A particle in a convex heptagon

The vertices are A(1, 0), B(6, 1), C(7, 3), D(6, 5), E(1, 5), F(0, 2) and G(0, 1). Bound the lowest eigenvalue λ of the continuum −∇² with hard walls.

Bounds are rounded outwards (lower ones down, upper ones up), and mean energies are rounded up. Gaps and errors come from the printed bounds.

Each side has a linear function d that vanishes on it, and a point's distance from it is d/|∇d|.

side | function | length | value at (3, 3) | length/distance
AB | d₁ = 5y + 1 − x | √26 | 13 | 2
BC | d₂ = y + 11 − 2x | √5 | 8 | 5/8
CD | d₃ = 17 − 2x − y | √5 | 8 | 5/8
DE | d₄ = 5 − y | 5 | 2 | 5/2
EF | d₅ = 3x + 2 − y | √10 | 8 | 5/4
FG | d₆ = x | 1 | 3 | 1/3
GA | d₇ = x + y − 1 | √2 | 5 | 2/5

The area is S = 27.5, the perimeter P = 20.148, and the last column adds up to Q = 7.7333. As 3d₁ + 14d₄ + d₅ = 75, the inradius is R ≤ 75/(3√26 + 14 + √10) ≤ 2.311. With j = 2.4048255… the first zero of J₀, the classical inequalities for convex regions give:

name | inequality | bound
Hersch | λ ≥ (π/2R)² | 0.4619
Makai | λ ≥ (πP/4S)² | 0.3311
Faber–Krahn | λ ≥ πj²/S | 0.6606
Pólya–Szegő | λ ≤ j²Q/2S | 0.8132
Pólya | λ ≤ (πP/2S)² | 1.325

Next, |∇ψ|² = (1/18)(∂xψ − 3∂yψ)² + (8/9)(∂xψ)² + (1/18)(∂xψ + 3∂yψ)². The longest chords in these directions are (25/16)×(1, −3) (between E and (41/16, 5/16)), (20/3)×(1, 0) (between C and (1/3, 3)) and (5/3)×(1, 3) (between A and (8/3, 5)). On a chord t×v, the squared derivative along v costs at least π²/t², so λ ≥ π²(128/5625 + 1/50 + 1/50) ≥ 0.6193.

Barta's bound is the infimum of −∇²φ/φ for a positive φ. With φ = d₁^0.7 d₂^0.5 d₃^0.6 d₄^0.7 d₅^0.8 d₆^0.1 d₇^0.5 that ratio is

5.46/d₁² + 1.25/d₂² + 1.2/d₃² + 0.21/d₄² + 1.6/d₅² + 0.09/d₆² + 0.5/d₇² − 4.9/(d₁d₂) + 2.52/(d₁d₃) + 4.9/(d₁d₄) + 8.96/(d₁d₅) + 0.14/(d₁d₆) − 2.8/(d₁d₇) − 1.8/(d₂d₃) + 0.7/(d₂d₄) + 5.6/(d₂d₅) + 0.2/(d₂d₆) + 0.5/(d₂d₇) − 0.84/(d₃d₄) + 4.8/(d₃d₅) + 0.24/(d₃d₆) + 1.8/(d₃d₇) − 1.12/(d₄d₅) + 0.7/(d₄d₇) − 0.48/(d₅d₆) − 1.6/(d₅d₇) − 0.1/(d₆d₇).

Exact Bernstein coefficients on 23 triangles show it to be at least 0.518. At (3.1, 2.7), where d = (11.4, 7.5, 8.1, 2.3, 8.6, 3.1, 4.8), it is 0.5192. This bound is below Faber–Krahn's.

Crouzeix–Raviart elements prove λ₂ ≥ 1.46, so Temple's bound is mean − variance/(1.46 − mean). The trial states are d₁d₂d₃d₄d₅d₆d₇ times a polynomial. The mean energy and variance below belong to the polynomial that is best for Temple, and Rayleigh's upper bound has its own.

degree | terms | mean | variance | Temple | Rayleigh | gap/Rayleigh | time
0 | 1 | 0.8079 | 0.1564 | 0.5680 | 0.8079 | 30% | 7 ms
1 | 3 | 0.7953 | 0.140 | 0.5846 | 0.7865 | 26% | 9 ms
2 | 6 | 0.7796 | 0.126 | 0.5944 | 0.7591 | 22% | 10 ms
4 | 15 | 0.7911 | 0.0962 | 0.6472 | 0.7485 | 14% | 20 ms
6 | 28 | 0.79222 | 0.07923 | 0.6735 | 0.7451 | 9.6% | 30 ms
8 | 45 | 0.7928 | 0.0698 | 0.6881 | 0.7438 | 7.5% | 50 ms

Lehmann–Goerisch with 861 quintic finite-element functions gives 0.7426073 ≤ λ ≤ 0.7426082. Measured from the latter, Temple's error at degree 8 is about 46 times Rayleigh's. At F, with 161.6°, ψ grows as r^1.11, but these polynomials as r².